The spin of five strongly repelling electrons on a seven-site cluster with 13 bonds

The seven sites have one orbital each, and the 13 bonds are 1–2–3–4–5–6, 1–5, 1–6, 1–7, 2–5, 3–6, 3–7, 4–6 and 4–7. The Hamiltonian is H = −t Σ hᵢⱼ + U Σ nᵢ↑nᵢ↓, where hᵢⱼ = Σσ (c†ᵢσ cⱼσ + h.c.) hops along a bond. Here t = −1, so energies are in units of |t|.

This finite Hubbard model holds five electrons, and E(S) is its lowest energy with total spin S. Which spin does the ground state have at large U, and from which U on can that be proved?

Each U that suffices for the proof is rounded up, as are bounds marked ≤. Ratios come from the printed numbers.

The one-electron levels are −2.523834, −2, −0.593213, 0, 0.355096, 1 and 3.761950. The fully polarized state fills the lowest five, for an energy of −4.7620 at any U. Let T be the hopping, P project on states with no doubly occupied site, and Q = 1 − P. At U = ∞ only PTP is left.

S | multiplets in P | in Q | lowest of T | lowest of PTP
1/2 | 105 | 385 | −9.6409 | −5.3090
3/2 | 84 | 140 | −7.6409 | −5.1808
5/2 | 21 | 0 | −4.7620 | −4.7620

The doublet wins at U = ∞, and since that state feels no repulsion, its energy E* ≈ −5.3090 is an upper bound at every U. For another spin, let γ be the height of PTP above E*, and κ the depth of T below E*, so that Q(H − E*)Q ≥ U − κ. With B = QTP, the Schur complement shows that this spin lies above E* once U > κ + ‖B(PTP − E*)⁻¹B†‖, and more crudely once U > κ + ‖B‖²/γ. For S = 3/2 the crude value is about 2.3319 + 17.75/0.1282. Keeping all of QHQ gives the exact U at which the spin passes E*. Each value is rounded up and verified (0.05 s in all), and covers every larger U. S = 5/2 has no states in Q, and stays above E*.

S | κ | γ | ‖B‖² | U that suffices: crude | with the resolvent | with all of QHQ
3/2 | 2.3319 | 0.1282 | 17.75 | 141 | 47.1 | 42.4

So the ground state is a doublet for every U ≥ 42.4. The crude test asks for 3.3 times that, and the resolvent for 1.11 times. The doublet's own energy is lower at finite U, and an upper bound found at one U holds for all smaller U. Using it in place of E* extends the proof a step at a time.

from U | E(1/2) ≤ | first other spin to reach it | proved down to U
42.4 | −5.5403 | 3/2 | 14.2
14.2 | −5.9920 | 3/2 | 5.11
5.11 | −7.0061 | 3/2 | 1.25
1.25 | −8.6765 | none | 0

Together these prove S = 1/2 for all U ≥ 0. Uncertified values of E(S) − E*, for the spins that depend on U, are:

U | S = 1/2 | S = 3/2
1 | −3.541 | −1.808
2 | −2.904 | −1.399
5 | −1.725 | −0.695
10 | −0.954 | −0.356
20 | −0.488 | −0.133
50 | −0.196 | 0.019
100 | −0.098 | 0.073

Other electron numbers N < 7 go the same way.

N | E* | other S | κ | γ | ‖B‖² | U with the resolvent | with all of QHQ
2 | −4.5238 (S = 1) | 0 | 0.5239 | 0.3903 | 15.20 | 10.7 | 5.64
3 | −5.6012 (S = 1/2) | 3/2 | −0.4842 | 0.4842 | 0.00 | 0 | 0
4 | −5.8934 (S = 0) | 1 | 1.7475 | 0.1884 | 18.21 | 37.5 | 32.8
4 | the same | 2 | −0.7764 | 0.7764 | 0.00 | 0 | 0
6 | −3.7620 (S = 3) | 0 | 6.4721 | 0.7420 | 26.76 | 25.2 | 18.1
6 | the same | 1 | 5.8789 | 0.4740 | 23.33 | 29.1 | 22.5
6 | the same | 2 | 3.5238 | 0.2088 | 16.34 | 29.4 | 25